The magnetization curve of the spin-(3/2, ½) Heisenberg comb

Each cell n ∈ ℤ has spins aₙ and bₙ of lengths 3/2 and ½ (ħ = 1), and

H = H₀ − h Sᶻ_total, with H₀ = Σₙ [aₙ·aₙ₊₁ + 0.25 aₙ·bₙ].

Bound M, the ground state's Sᶻ per cell, for h ≥ 0.

Bounds on energies, M and h are rounded outwards (lower ones down, upper ones up). Widths come from the printed bounds.

Let e(h) be the ground-state energy per cell. At h = 4, the translates of

K = a₁·a₂ + 0.25 a₁·b₁ − 2.05 aᶻ₁ − 1.95 aᶻ₂ − 4 bᶻ₁

add up to H. The lowest sectors of K begin at −5.764 for total Sᶻ = ½ (7 states), −6.698 for 3/2 (5), −6.630 for 5/2 (3) and −5.5625 for 7/2 (1). So e(4) ≥ −6.698.

Below, L ≤ e comes in the same way from clusters of up to eight spins, with optimized weights. These are separate certificates, which are not printed, and L(4) = −6.432 improves on the bound from K. A matrix-product state with ⟨H₀⟩ ≤ ε and magnetization m (both rounded safely) gives e ≤ U = ε − hm, rounded up. Reversing all spins shows that M ≥ 0 for h > 0. A ground state at h is a trial state at h′, so (h′ − h)M ≤ U(h) − L(h′), and the best h′ on each side gives the last column. A cluster certificate proves M = 2 for h > 6.134.

h | ε | m | U | L | proved M
0 | −2.9814 | 0 | −2.9814 | −3.136 | within ±0.58
0.5 | −2.8864 | 0.486 | −3.1294 | −3.293 | 0 to 0.77
1 | −2.7889 | 0.6188 | −3.4077 | −3.554 | 0.27 to 0.87
1.5 | −2.6418 | 0.7365 | −3.7465 | −3.894 | 0.45 to 0.99
2 | −2.434 | 0.8552 | −4.1444 | −4.271 | 0.59 to 1.09
2.5 | −2.1623 | 0.9759 | −4.602 | −4.727 | 0.70 to 1.21
3 | −1.8239 | 1.099 | −5.1209 | −5.227 | 0.84 to 1.32
3.5 | −1.4177 | 1.2239 | −5.7013 | −5.807 | 0.97 to 1.44
4 | −0.9427 | 1.3506 | −6.3451 | −6.432 | 1.11 to 1.55
4.5 | −0.396 | 1.4792 | −7.0524 | −7.137 | 1.24 to 1.67
5 | 0.2277 | 1.6105 | −7.8248 | −7.887 | 1.39 to 1.78
5.5 | 0.9283 | 1.7439 | −8.6631 | −8.721 | 1.55 to 1.87
6 | 1.8181 | 1.8982 | −9.5711 | −9.596 | 1.70 to 1.99
6.5 | 2.4375 | 2 | −10.5625 | −10.5625 | 2

The trial magnetization rises at every step of this grid until it saturates.

At h = 3, the rows 2 and 4 give (−4.271 + 5.1209)/1 ≤ M ≤ (−5.1209 + 6.432)/1. That interval depends on the cluster (a run of sites in the order a₁, b₁, a₂, …) as follows.

best of up to three clusters of each length, by the sum of both L | L(2) | L(4) | M(3) | width, as a part of saturation | time
a₁b₁a₂ | −4.771 | −6.698 | 0.34 to 1.58 | 62% | 0.03 s
a₁…b₂ | −4.77 | −6.698 | 0.35 to 1.58 | 62% | 0.04 s
a₁…a₃ | −4.362 | −6.535 | 0.75 to 1.42 | 34% | 0.1 s
a₁…b₃ | −4.361 | −6.535 | 0.75 to 1.42 | 34% | 0.2 s
a₁…a₄ | −4.271 | −6.432 | 0.84 to 1.32 | 24% | 0.7 s

The rounded table can't prove an exactly flat plateau, but it limits how wide one can be. A state of magnetization M has ⟨H₀⟩ ≥ L + hM for every row of the first table. To be a ground state it must lie at or below every trial energy, which is possible only between the fields listed here for chosen values of M.

M | ⟨H₀⟩ ≥ | lowest h | highest h
0 | −3.136 | 0 | (−2.8864 + 3.136)/0.486 ≤ 0.52
1 | −2.227 | (−2.227 + 2.6418)/(1 − 0.7365) ≥ 1.57 | (−1.4177 + 2.227)/(1.2239 − 1) ≤ 3.62